Choosing moments to bound the energy of a 16-site piece of the square lattice in the Hubbard model

The sites, with one orbital each, lie on a square grid:

 1   2   3   4
     5       6
 7   8   9  10  11  12
13  14          15  16

The 18 nearest-neighbour bonds are 1–2–3–4, 7–8–9–10–11–12, 13–14, 15–16, 2–5, 4–6, 5–8, 6–10, 7–13, 8–14, 11–15 and 12–16. The Hamiltonian is H = −t Σ hᵢⱼ + U Σ nᵢ↑nᵢ↓, where hᵢⱼ = Σσ (c†ᵢσ cⱼσ + h.c.) hops along a bond. Here t = 1 and U = 8, so energies are in units of t.

E₀ is the lowest energy of this finite lattice model with 14 electrons. Which of 10 families of constraints raise a lower bound on it most?

Bounds are rounded outwards (lower ones down, upper ones up). Unless stated otherwise, gaps and percentages come from the printed numbers.

The one-electron levels are ±2.455, ±2.190, ±1.854, ±1.529, ±1.081, ±0.486 and 0 (four times), so 14 free electrons leave an open shell, with two in the four orbitals at 0, at a total of −19.19. With the interaction, the best determinant found, with Sᶻ = 3, gives E₀ ≤ −6.470, and a matrix-product state of bond dimension 200 gives E₀ ≤ −8.683. Their difference, 2.213, serves as the correlation energy.

A ground state makes the matrix ⟨A†B⟩ positive semidefinite for A, B in any list of operators, and has ⟨A†(Σnᵢ − 14)⟩ = 0, so the least ⟨H⟩ under these conditions is a lower bound. The first list has 1, cᵢσ, nᵢ, nᵢ↑nᵢ↓, cᵢ↑cᵢ↓, the spins Sᵢ and their adjoints. Averaging over spin rotations and the four permutations of the sites that preserve H leaves 677 unknown moments, and the bound is −19.189, which up to rounding is no better than dropping the interaction. No state has the optimal moments found. They make site 2 empty, single and double with probabilities p₀ = 0.0003, p₁ = 0.9997 and p₂ = 0.0000, for which Cauchy–Schwarz limits √(⟨h₁₂⟩² + ⟨h₂₃⟩² + ⟨h₂₅⟩²) to √(8p₁)(√p₀ + √p₂) = 0.05, yet they have √(1.458² + 0.909² + 0.954²) = 1.97.

At site 2 the equations of motion are
  [c₂↑, H] = −c₁↑ − c₃↑ − c₅↑ + 8n₂↓c₂↑,
  [n₂↓c₂↑, H] = 8n₂↓c₂↑ − (n₂↓c₁↑ − S⁻₂c₁↓ + c†₁↓c₂↑c₂↓) − (n₂↓c₃↑ − S⁻₂c₃↓ + c†₃↓c₂↑c₂↓) − (n₂↓c₅↑ − S⁻₂c₅↓ + c†₅↓c₂↑c₂↓).
They suggest some of these 10 candidates, each taken together with adjoints, spin-rotated images and i ↔ j:
- Hubbard operators: nᵢ↓cᵢ↑ on the 16 sites
- singlet pairs: cᵢ↑cⱼ↓ − cᵢ↓cⱼ↑ on the 18 bonds
- triplet pairs: cᵢ↑cⱼ↑ on the 18 bonds
- spin-dressed electrons: Sᶻᵢcⱼ↑ + S⁻ᵢcⱼ↓ on the 18 bonds
- charge-dressed electrons: nᵢcⱼ↑ on the 18 bonds
- assisted hops: Σσ (nᵢ,−σ − ½)c†ᵢσ cⱼσ on the 18 bonds
- spin-dressed Hubbard operators: Sᶻᵢ(nⱼ↓ − ½)cⱼ↑ + S⁻ᵢ(nⱼ↑ − ½)cⱼ↓ on the 18 bonds
- distant spin dressings: Sᶻᵢcₖ↑ + S⁻ᵢcₖ↓ on the 22 pairs i, k two bonds apart
- distant charge dressings: nᵢcₖ↑ on the 22 pairs i, k two bonds apart
- three-site density matrices: ρ ⪰ 0 on the 26 connected triples

Each round tries every candidate left. The table gives the share of the remaining gap that it closes, and the best is kept. A row ends when its family is kept, and too large means over 3500 moments. Nothing tried in round 4 reaches 2%, so we stop there. Figures for sets whose bounds aren't printed use unrounded values.

candidate | round 1 | round 2 | round 3 | round 4
Hubbard operators | 70% | 55%
singlet pairs | 27% | 12% | 3% | 1%
triplet pairs | 0% | 10% | 0.1% | 0%
spin-dressed electrons | 0% | 46% | 35%
charge-dressed electrons | 32% | 13% | 8% | too large
assisted hops | 41% | 18% | 11% | too large
spin-dressed Hubbard operators | 0% | 19% | 17% | too large
distant spin dressings | 0% | 4% | too large | too large
distant charge dressings | 0% | <0.1% | too large | too large
three-site density matrices | 72%

round | added | moments | largest block | seconds for the kept set | E₀ ≥ | gap/correlation energy
1 | three-site density matrices | 2098 | 28 | 5.2 | −11.596 | 132%
2 | Hubbard operators | 2278 | 28 | 7.3 | −10.000 | 60%
3 | spin-dressed electrons | 3118 | 56 | 13 | −9.543 | 39%

The spin-dressed electrons work together with the three-site density matrices: they raise the bound by under 0.001 in round 1, but by 1.327 in round 2. Once the three-site density matrices are in, the gain from Hubbard operators falls from 7.374 to 1.596. Leaving one family out of the final set multiplies its gap by 1.74 (three-site density matrices), 1.84 (Hubbard operators) and 1.53 (spin-dressed electrons).

Here are some uncertified moments of the optima found, beside the symmetry-averaged trial state's.

moment | round 1 | round 2 | round 3 | trial state
⟨n₁⟩ | 0.899 | 0.949 | 0.935 | 0.921
⟨n₂⟩ | 0.866 | 0.850 | 0.830 | 0.793
⟨n₃⟩ | 0.832 | 0.861 | 0.851 | 0.825
⟨n₄⟩ | 0.854 | 0.858 | 0.876 | 0.835
⟨n₅⟩ | 0.862 | 0.872 | 0.832 | 0.782
⟨n₆⟩ | 0.850 | 0.858 | 0.857 | 0.804
⟨n₇⟩ | 0.887 | 0.912 | 0.919 | 0.947
⟨n₁↑n₁↓⟩ | 0.014 | 0.014 | 0.014 | 0.010
⟨n₂↑n₂↓⟩ | 0.055 | 0.046 | 0.040 | 0.036
⟨n₃↑n₃↓⟩ | 0.036 | 0.031 | 0.030 | 0.025
⟨n₄↑n₄↓⟩ | 0.038 | 0.034 | 0.034 | 0.030
⟨n₅↑n₅↓⟩ | 0.034 | 0.024 | 0.022 | 0.022
⟨n₆↑n₆↓⟩ | 0.035 | 0.029 | 0.027 | 0.025
⟨n₇↑n₇↓⟩ | 0.033 | 0.026 | 0.026 | 0.027
⟨h₁₂⟩ | 0.838 | 0.742 | 0.719 | 0.643
⟨h₂₃⟩ | 0.985 | 0.851 | 0.806 | 0.726
⟨h₂₅⟩ | 0.967 | 0.802 | 0.784 | 0.829
⟨h₃₄⟩ | 0.964 | 0.882 | 0.859 | 0.839
⟨h₄₆⟩ | 0.952 | 0.861 | 0.829 | 0.836
⟨h₅₈⟩ | 0.977 | 0.822 | 0.796 | 0.778
⟨h₆,₁₀⟩ | 0.969 | 0.843 | 0.801 | 0.783
⟨S₁·S₂⟩ | −0.358 | −0.378 | −0.305 | −0.216
⟨S₂·S₃⟩ | −0.327 | −0.267 | −0.226 | −0.181
⟨S₂·S₅⟩ | −0.337 | −0.244 | −0.210 | −0.227
⟨S₃·S₄⟩ | −0.336 | −0.334 | −0.330 | −0.309
⟨S₄·S₆⟩ | −0.347 | −0.314 | −0.319 | −0.284
⟨S₅·S₈⟩ | −0.347 | −0.266 | −0.188 | −0.161

With the multipliers checked in interval arithmetic, the families kept give −9.543 ≤ E₀ ≤ −8.683.